Bounds on ground-state correlations in the spinless t–V model on a chain with triangles and two sites per cell at n = 1/2

Spinless fermions move on an infinite one-dimensional lattice with sites A and B in each cell. Each cell's bonds, with the far end's cell offset in brackets, are of three types:
  α: A–B
  β: A–B(1), B–A(1)
  γ: B–B(1)
Coordination numbers are 3 for A, and 5 for B.

  H = Σ_bonds [−t T_ij + V q_i q_j],

with T_ij = c†_i c_j + h.c. and q_i = n_i − ½. Here t = 1 and V = 1. There are n = 1/2 fermions per site, or 1 per cell, and e is the ground-state energy per site. What can be proved about ⟨q(B0) q(B1)⟩ and ⟨q(B0)⟩ and about other local means, in any ground state averaged over the translations and point symmetries of H? Sites are named by position, so B1 is site B of cell 1.

Bounds and proved ranges are rounded outwards (lower ends down, upper ends up). Percentages and ratios come from the printed numbers.

The state's expectation values (moments) have the given density, and obey four more kinds of constraint. Minimizing and maximizing a mean over all symmetric moments that do so is a semidefinite program, whose dual certifies the range.

Positivity: ⟨O†O⟩ ≥ 0 for every O on one bond, and for all linear combinations of the following. Operators are taken from windows: those of radius 0 to 3, counted in bonds, around the sites B0 B1 hold 2, 8, 12 and 16 sites. The largest supplies c_i. That of radius 2 supplies n_i; c†_i c_j; c_i c_j; q_i c_j. Here a pair i, j is a bond. Adjoints are included. Positivity is also imposed for all O on the sites A0 B0 A1 B1 A2 B2. These involve 563 moments and give e ≥ −0.9430.

Energy: a ground state lies below every trial state. Uncorrelated sites, filled at random, have energy 0. A Hartree–Fock state with about equal densities on equivalent sites gives e ≤ −0.9264. Matrix-product states of bond dimension 16 and 40 give e ≤ −0.9310 and −0.9311. So the moments' energy is held below −0.9311.

Stationarity: ⟨[H, O]⟩ = 0 for every number-conserving O. A search among O of low degree gave 18 independent equations with no new moments, raising the bound to −0.9425. Examples follow.
O = c†_i c_j − h.c., with i = B0, j = A0, gives after merging equivalent terms
  −2⟨q(A0)⟩ + 2⟨q(B0)⟩ − 2⟨T(A0,A1)⟩ − 2⟨T(A0,B1)⟩ + 2⟨T(B0,B1)⟩ + 2⟨q(A1) T(A0,B0)⟩ = 0.
From the best trial state's unrounded means these terms are about −0.33, −0.33, 0.63, −0.88, 0.63 and 0.28, which cancel to two decimals. Without stationarity, the moments found at the lowest and highest ⟨q(B0) q(B1)⟩ make it 0.26 and −0.28.
O = c†_i c_j − h.c., with i = B2, j = A1, gives after merging equivalent terms
  −2⟨q(A1)⟩ + 2⟨q(B1)⟩ − ⟨T(A1,B1)⟩ − ⟨T(A1,A2)⟩ + ⟨T(B1,B2)⟩ + ⟨T(B0,B2)⟩ − ⟨T(A1,A3)⟩ − ⟨T(A1,B3)⟩ + ⟨q(A2) T(A1,B2)⟩ − ⟨q(B0) T(A1,B2)⟩ + ⟨q(A1) T(B2,A3)⟩ + ⟨q(B3) T(A1,B2)⟩ = 0.
From the best trial state's unrounded means these terms are about −0.334, −0.334, −0.422, 0.316, 0.317, 0.020, 0.019, 0.185, 0.141, 0.066, 0.074 and −0.048, which cancel to three decimals. Without stationarity, the moments found at the lowest and highest ⟨q(B0) q(B1)⟩ make it 0.15 and −0.19.
O = q_k c†_i c_j − h.c., with i = B2, j = B1, k = A2, gives after merging equivalent terms
  2⟨q(A1) q(B1)⟩ − 2⟨q(A1) q(B2)⟩ + ⟨q(A1) T(B1,A2)⟩ − ⟨q(A2) T(A1,B1)⟩ + ⟨q(B1) T(A2,B2)⟩ − ⟨q(B2) T(B1,A2)⟩ + ⟨q(A2) T(A0,B2)⟩ + ⟨q(A2) T(B0,B2)⟩ − ⟨q(A2) T(B1,A3)⟩ − ⟨q(A2) T(B1,B3)⟩ − ⟨q(A0) q(A2) T(B1,B2)⟩ − ⟨q(B0) q(A2) T(B1,B2)⟩ + ⟨q(A2) q(A3) T(B1,B2)⟩ + ⟨q(B1) q(A2) T(B2,B3)⟩ − ⟨T(B1,A2) T(B2,B3)⟩ = 0.

Stability: the state is a ground state of H − μN for some chemical potential μ, so ⟨O†[H − μN, O]⟩ ≥ 0. This is imposed for linear combinations of one-site operators from the window of radius 2. Since μ is unknown, they have to conserve N. For Hermitian O it is the sum rule ⟨[O, [H, O]]⟩ ≥ 0:
  O = q(B0) gives ⟨T(A0,B0)⟩ + 2⟨T(B0,A1)⟩ + 2⟨T(B0,B1)⟩ ≥ 0.

The table has the proved ranges as constraints are added, and then as some are weakened again.
constraints | ⟨q(B0) q(B1)⟩ | ⟨q(B0)⟩ | seconds
single bonds and energy | −0.2500 to 0.2500 | −0.457 to 0.457 | <0.1
positivity and energy | −0.0493 to 0.0377 | −0.218 to −0.036 | 2
+ stationarity | −0.0309 to 0.0190 | −0.187 to −0.076 | 1
+ stability | −0.0309 to 0.0190 | −0.187 to −0.076 | 2
no energy ceiling | −0.2231 to 0.2500 | −0.281 to 0.303 | 1
no energy ceiling and no stability | −0.2231 to 0.2500 | −0.295 to 0.303 | 1
For ⟨q(B0) q(B1)⟩, stationarity narrows the range by 43%. With no ceiling it is 9.5 times as wide. For ⟨q(B0)⟩, stationarity narrows the range by 39%. With no ceiling it is 5.3 times as wide.

With all constraints, the proved ranges are these, beside uncertified values.
mean | bonds apart | proved range | best trial state | mean field
⟨q(B0)⟩ | 0 | −0.187 to −0.076 | −0.167 | −0.176
⟨q(A0)⟩ | 0 | 0.076 to 0.187 | 0.167 | 0.176
⟨T(A0,B0)⟩ | 1 | 0.302 to 0.468 | 0.422 | 0.432
⟨T(A0,B1)⟩ | 1 | 0.417 to 0.500 | 0.440 | 0.436
⟨T(B0,B1)⟩ | 1 | 0.264 to 0.336 | 0.317 | 0.321
⟨T(B0,B2)⟩ | 2 | −0.088 to 0.053 | 0.020 | 0.025
⟨T(A0,A2)⟩ | 2 | −0.074 to 0.082 | −0.019 | −0.025
⟨T(A0,A1)⟩ | 2 | −0.335 to −0.250 | −0.316 | −0.321
⟨T(A0,B2)⟩ | 2 | −0.243 to −0.108 | −0.185 | −0.183
⟨q(B0) q(B1)⟩ | 1 | −0.0309 to 0.0190 | 0.0007 | 0.0052
⟨q(A0) q(B0)⟩ | 1 | −0.092 to −0.033 | −0.075 | −0.078
⟨q(A0) q(B1)⟩ | 1 | −0.110 to −0.071 | −0.085 | −0.078
⟨q(A0) q(B2)⟩ | 2 | −0.069 to 0.021 | −0.034 | −0.039
⟨q(A0) q(A1)⟩ | 2 | −0.031 to 0.037 | 0.009 | 0.005
⟨q(A0) q(A2)⟩ | 2 | −0.027 to 0.085 | 0.031 | 0.031
⟨q(B0) q(B2)⟩ | 2 | −0.015 to 0.067 | 0.037 | 0.031

The ranges prove, for instance, ⟨q(A0)⟩ > ⟨q(B0)⟩, ⟨T(A0,B1)⟩ > ⟨T(B0,B1)⟩, ⟨q(B0) q(B1)⟩ > ⟨q(A0) q(B0)⟩ and ⟨q(B0) q(B1)⟩ > ⟨q(A0) q(B1)⟩. They exclude none of the mean-field values. The energy itself is known to 1.2% of the 0.9311 gained over the uncorrelated sites: −0.9425 ≤ e ≤ −0.9311.